Classical spins with compass terms on the bcc lattice, with J₁, J₂ and K₂

The infinite bcc lattice consists of the integer points (x, y, z) with all three coordinates even or all odd, with metric R² = x² + y² + z². Each site has a classical unit vector S in three dimensions, and each pair of class 1 has the energy J₁ S·S′ and each pair of class 2 has the energy J₂ S·S′ + K₂(n·S)(n·S′). For the separation (x, y, z) from S to S′, n is the shortest integer vector along it.

class | R² | example | pairs per site
1 | 3 | (0,0,0) to (1,1,1) | 4
2 | 4 | (0,0,0) to (2,0,0) | 3

Bound the ground-state energy per site, E₀, for (J₁, J₂, K₂) = (1, 1, 1), (2, −1, −2), (3, 1, 3) and (−1, 2, −2).

Decimal bounds are rounded outwards (lower ones down, upper ones up). Gaps come from the printed bounds.

The Luttinger–Tisza method relaxes |S| = 1 on every site to ⟨|S|²⟩ = 1 on average. The energy is then a quadratic form in Fourier modes, so E₀ ≥ min λ(k), where λ is the lowest eigenvalue of Λ = ½ Σ M e^(ik·r), summed over the separations r, with M the matrix of a bond S·MS′. Here k·r = ux + vy + wz. The nonzero upper entries are
Λ(x,x) = 4J₁ cos u cos v cos w + J₂(cos 2u + cos 2v + cos 2w) + K₂ cos 2u
Λ(y,y) = 4J₁ cos u cos v cos w + J₂(cos 2u + cos 2v + cos 2w) + K₂ cos 2v
Λ(z,z) = 4J₁ cos u cos v cos w + J₂(cos 2u + cos 2v + cos 2w) + K₂ cos 2w

Symmetric points of the zone, with some exact eigenvalues, are:
k₁ = (0°, 0°, 0°): 4J₁ + 3J₂ + K₂ (×3)
k₂ = (180°, 0°, 0°): 3J₂ + K₂ − 4J₁ (×3)
k₃ = (90°, 90°, 0°): −J₂ − K₂ (×2), K₂ − J₂
k₄ = (90°, 90°, 90°): −3J₂ − K₂ (×3)

For (1, 1, 1), the largest singular value of M is 1 in class 1 and 2 in class 2, so term by term E₀ ≥ −4·1 − 3·2 = −10.
In floating point, λ = 8, 0, −2, −4 at the symmetric points. The least found is −4, at k₄. A grid of N steps along each reciprocal period misses at most B(2π/N)²/8, where B sums bounds on Λ's second derivatives in those phases. With B = 15, the grids N = 8, 64, 8192 (refined only where needed, in interval arithmetic) each have the least λ = −4, and so prove E₀ ≥ −5.2, −4.019, −4.0001, in 0.2 s.
Coplanar spins with periods (2,2,0), (2,0,2), (0,2,2), pointing along [0,0,1] at (0,0,0); [0,0,−1] at (2,0,0); [0,−1,0] at (1,1,1); [0,1,0] at (3,1,1), have energies per site, coupling by coupling, of (0, −3, −1) and E = −4. So −4.0001 ≤ E₀ ≤ −4. Relative to the size of the upper bound, the gaps were 150% (terms) and 0.0025% (Luttinger–Tisza, all from the grid and rounding).

For (2, −1, −2), the largest singular value of M is 2 in class 1 and 3 in class 2, so term by term E₀ ≥ −4·2 − 3·3 = −17.
Here λ = 3, −13, −1, 5 at the symmetric points. The least found is −13, at k₂. With B = 24, the grids N = 8, 64, 8192 each have the least λ = −13, and so prove E₀ ≥ −14.9, −13.029, −13.0001.
Collinear spins with periods (2,0,0), (0,2,0), (0,0,2), pointing along [0,−1,0] at (0,0,0); [0,1,0] at (1,1,1), have energies (−8, −3, −2) and E = −13. So −13.0001 ≤ E₀ ≤ −13. The gaps were 31% (terms) and 0.00077% (Luttinger–Tisza, all from the grid and rounding).

For (3, 1, 3), the largest singular value of M is 3 in class 1 and 4 in class 2, so term by term E₀ ≥ −4·3 − 3·4 = −24.
Here λ = 18, −6, −4, −6 at the symmetric points. The least found is −13/2, at k = (138.6°, 0°, 0°). With B = 33, the grids N = 8, 64, 8192 have the least λ = −6.4853, −6.4958, −6.5000, and so prove E₀ ≥ −9.1, −6.536, −6.5001, in 0.7 s. The eigenvector there is linearly polarized.
Coplanar spins, optimized in the 8-site cell with periods (2,0,0), (0,2,0), (0,0,8) (directions not listed), have energies (−11.3894, 2.8318, 2.5161) and E ≤ −6.0415. So −6.5001 ≤ E₀ ≤ −6.0415. The gaps were 297% (terms) and 7.6% (Luttinger–Tisza).

For (−1, 2, −2), the largest singular value of M is 1 in class 1 and 2 in class 2, so term by term E₀ ≥ −4·1 − 3·2 = −10.
Here λ = 0, 8, −4, −4 at the symmetric points. The least found is −4, at k₃ and k₄. With B = 18, the grids N = 8, 64, 1024 each have the least λ = −4, and so prove E₀ ≥ −5.4, −4.022, −4.0001, in 8 s.
Collinear spins with periods (1,1,1), (1,−1,1), (2,0,−2), pointing along [0,1,0] at (0,0,0); [0,−1,0] at (2,0,0), have energies (0, −2, −2) and E = −4. So −4.0001 ≤ E₀ ≤ −4. The gaps were 150% (terms) and 0.0025% (Luttinger–Tisza, all from the grid and rounding).